Ground-state energy in 16 dimensions of matter with the Riesz repulsion 1/r²⁴

Identical classical particles lie in 16 dimensions at mean density 1, with the pair energy v(r) = 1/r²⁴. Bound e₀, the infimum of the energy per particle e over all periodic configurations, with any cell and any number of particles in it.

Bounds are rounded outwards (lower ones down, upper ones up). Gaps come from the printed bounds, and shares of the slack are rounded so that they add up.

The potential is a mixture of Gaussians, v = ∫ exp(−τr²) dμ with dμ = τ¹¹ dτ/Γ(12). Each is positive and has a positive transform, so it contributes at least the larger of 0 and [(π/τ)⁸ − 1]/2. So split v at τ = π into the narrow part s = Γ(12, πr²)/(Γ(12) r²⁴) and the wide part w, with ŵ(k) = ∫₀^π (π/τ)⁸ exp(−π²k²/τ) dμ. Poisson summation gives
e = b + ½ Σ n s(r) + ½ Σ m ŵ(k),
where n is the mean number of partners at distance r, m ≥ 0 is the Bragg intensity at |k| > 0 (1 for each reciprocal vector of a lattice), and transforms use exp(−2πik·x). Both sums are nonnegative, as in Onsager's argument, so e₀ ≥ b = [ŵ(0) − w(0)]/2 ≈ (0.0057887 − 0.0019296)/2, which rounds down to 0.0019295.

Crystals, with both sums taken over all shells and their tails bounded:
crystal | first two r (n) | ½ Σ n s | first two k (m) | ½ Σ m ŵ | e, at most
Barnes–Wall | 1.682 (4320), 2.06 (61440) | 0.007012 | 1.682 (4320), 2.06 (61440) | 0.000580 | 0.00953
D₁₆⁺ | 1.414 (480), 2 (61920) | 0.057741 | 1.414 (480), 2 (61920) | 0.001102 | 0.06078
D₁₆ | 1.354 (480), 1.915 (29152) | 0.16450 | 1.044 (32), 1.477 (480) | 0.00223 | 0.16866
D₁₆* | 1.044 (32), 1.477 (480) | 5.676532 | 1.354 (480), 1.915 (29152) | 0.001905 | 5.68037
ℤ¹⁶ | 1 (32), 1.414 (480) | 16.058844 | 1 (32), 1.414 (480) | 0.003443 | 16.06422

The sums can't both be small. For any radial Schwartz function g, Σ n g(r) − Σ m ĝ(k) = ĝ(0) − g(0), so g ≤ s and ĝ ≥ −ŵ give Cohn and Kumar's bound e₀ ≥ b + [ĝ(0) − g(0)]/2. One shell, the same in r and k, satisfies this identity for every cubic in x = πr² times e⁻ˣ if x² − 15x + 45 = 0 and n = m = eˣ/((1/4)x − 1). The larger root is x = 10.85, so r = 1.8588 and n = 30199. A cubic can thus gain at most (30199/2)(2.063×10⁻⁷ + 2.875×10⁻⁸), which rounds up to 0.00355. With x = πr² and y = πk², the transform takes x, x², x³ times e⁻ˣ to 8 − y, 72 − 18y + y², 720 − 270y + 30y² − y³ times e⁻ʸ. So
g = (0.00324 + 0.00048x + 0.000336x² − (2.93×10⁻⁵)x³) e⁻ˣ has
ĝ = (0.010176 + 0.001383y − 0.000543y² + (2.93×10⁻⁵)y³) e⁻ʸ.
Interval arithmetic proves both inequalities for this pair, which gains 0.003468: e₀ ≥ 0.0053.

Optimized polynomials, verified in the same way. Gaps are relative to the upper bound. The shells (uncertified) are the first with a weight over 0.001 in the relaxed optimum, the cheapest n, m ≥ 0 that obey Poisson's formula to that degree. No configuration need have them.
degree | r (n) | k (m) | lower bound | gap | seconds
3 | 1.859 (3.02×10⁴) | 1.859 (3.02×10⁴) | 0.00547 | 43% | 0.1
7 | 1.778 (1.29×10⁴), 2.381 (1.06×10⁶) | 1.778 (1.29×10⁴), 2.38 (1.06×10⁶) | 0.00703 | 26% | 0.2
11 | 1.753 (9825), 2.288 (4.75×10⁵) | 1.753 (9825), 2.288 (4.75×10⁵) | 0.00761 | 20% | 0.2
19 | 1.741 (8620), 2.243 (3.16×10⁵) | 1.741 (8620), 2.243 (3.16×10⁵) | 0.00789 | 17% | 0.3
Degree 31 gave no better verified bound. So 0.00789 ≤ e₀ ≤ 0.00953.

On the Barnes–Wall crystal, the slack n (s − g)/2 or m (ŵ + ĝ)/2 of the last g is shared as 27.9% at r = 1.682, 28.4% at r = 2.06, 6.1% at r = 2.378, 9.9% at k = 1.682, 19.0% at k = 2.06, 5.0% at k = 2.378 and 3.7% farther out.

With the g of degree 19, Σ n (s − g) is at most twice the gap of 0.00164 in any configuration at least as good as the best crystal here. For r ≤ 1.4, s − g ≥ 0.00024, so a particle averages at most 14 partners there, where an ideal gas has 51.